Rabi model: bounds on ⟨σz⟩

A doublet (σz = ±1, σ₊ = σ₋† = |↑⟩⟨↓|) couples to an untruncated oscillator a. In units of a's quantum,
H = a†a + 0.25σz + 0.2(a + a†)(σ₊ + σ₋).
Enclose ⟨σz⟩ in the lowest of the states that H connects to |0,↓⟩ (no quanta).

Bounds are rounded outwards (lower ones down, upper ones up), and pivots are rounded down. Widths come from the printed numbers.

aσ₊ annihilates |0,↓⟩, and a†σ₊ and a†σ₋ alternately generate |0,↓⟩, |1,↑⟩, |2,↓⟩, |3,↑⟩, |4,↓⟩, …. In this chain d(n) = ⟨n|H|n⟩ and β(n) = ⟨n−1|H|n⟩², counting sites from 0.
|2j,↓⟩: d(2j) = 2j − 0.25, β(2j) = 0.04(2j).
|2j+1,↑⟩: d(2j+1) = (2j+1) + 0.25 = 2j + 1.25, β(2j+1) = 0.04(2j+1).
Thus d = −0.25, 1.25, 1.75, 3.25, 3.75, 5.25, 5.75, 7.25, … and β = 0, 0.04, 0.08, 0.12, 0.16, 0.2, 0.24, 0.28, ….

The lowest state is a trial state for H + εσz, whose lowest level therefore obeys E(ε) ≤ E(0) + ε⟨σz⟩. So E(0) is needed from above, and E(±ε) from below. The state ψ = (50, −7, 1) has Σψ² = 2550 and Σdψ² = −625 + 61.25 + 1.75 = −562, and the links subtract 2(350√0.04 + 7√0.08) ≥ 143.95, so ⟨H⟩ ≤ (−562 − 143.95)/2550 ≤ −0.2768. Its own value of σz, (−2500 + 49 − 1)/2550 ≈ −0.962, is no bound.

For ε = 0.05, d(2j) = 2j − 0.3 and d(2j+1) = 2j + 1.3. For any weight q > 0, a link can lower the energy by at most qψ(n)² + (β/q)ψ(n−1)², by a completed square. So H ≥ diag R, with R(n) = d(n) − q(n) − β(n+1)/q(n+1) and q(0) = 0. The weights q(2j) = 0.8(2j) and q(2j+1) = 0.8(2j+1) give
R(2j) = 2j − 0.3 − 0.8(2j) − 0.05 = 0.4j − 0.35,
R(2j+1) = 2j + 1.3 − 0.8(2j+1) − 0.05 = 0.4j + 0.45.
Beyond site 3, R(n) ≥ R(4) = 0.45 ≥ x = −0.3254, so there the pivots of H − x, eliminated inwards by p(n) = d(n) − x − β(n+1)/p(n+1), are at least q(n). From q(4) = 3.2, rounding down:
p(3): 3.6254 − 0.16/3.2 → 3.5754
p(2): 2.0254 − 0.12/3.5754 → 1.9918
p(1): 1.6254 − 0.08/1.9918 → 1.5852
p(0): 0.0254 − 0.04/1.5852 → 0.0001
All are positive, so E(0.05) ≥ −0.3254.

For ε = −0.05, d(2j) = 2j − 0.2 and d(2j+1) = 2j + 1.2. The same q gives R(2j) = 0.4j − 0.25 and R(2j+1) = 0.4j + 0.35. Beyond site 3, R(n) ≥ R(4) = 0.55 ≥ x = −0.229, and from q(4) = 3.2:
p(3): 3.429 − 0.16/3.2 → 3.379
p(2): 2.029 − 0.12/3.379 → 1.9934
p(1): 1.429 − 0.08/1.9934 → 1.3888
p(0): 0.029 − 0.04/1.3888 → 0.0001
So E(−0.05) ≥ −0.229.

Hence ⟨σz⟩ ≥ (−0.3254 + 0.2768)/0.05 = −0.972 and ⟨σz⟩ ≤ (−0.2768 + 0.229)/0.05 = −0.956. With more digits in the energies:
last site kept | ε | lower | upper | width/range of σz
1 | ±0.1 | −0.977 | −0.949 | 0.014
1 | ±0.01 | −1.06 | −0.87 | 0.095
1 | ±0.001 | −1.84 | −0.09 | 0.88
3 | ±0.1 | −0.9686 | −0.9591 | 0.0048
3 | ±0.01 | −0.96493 | −0.96397 | 4.8e-4
3 | ±0.001 | −0.96468 | −0.96423 | 2.3e-4
5 | ±0.1 | −0.9686 | −0.9591 | 0.0048
5 | ±0.01 | −0.96492 | −0.96399 | 4.7e-4
5 | ±0.001 | −0.964504 | −0.964410 | 4.7e-5

The curvature −E″(0) ≈ 0.092 adds about 0.092|ε| to the width at small ε, while errors in the energies are divided by |ε|. From the row with last site 5 and ε = ±0.001, −0.964504 ≤ ⟨σz⟩ ≤ −0.964410.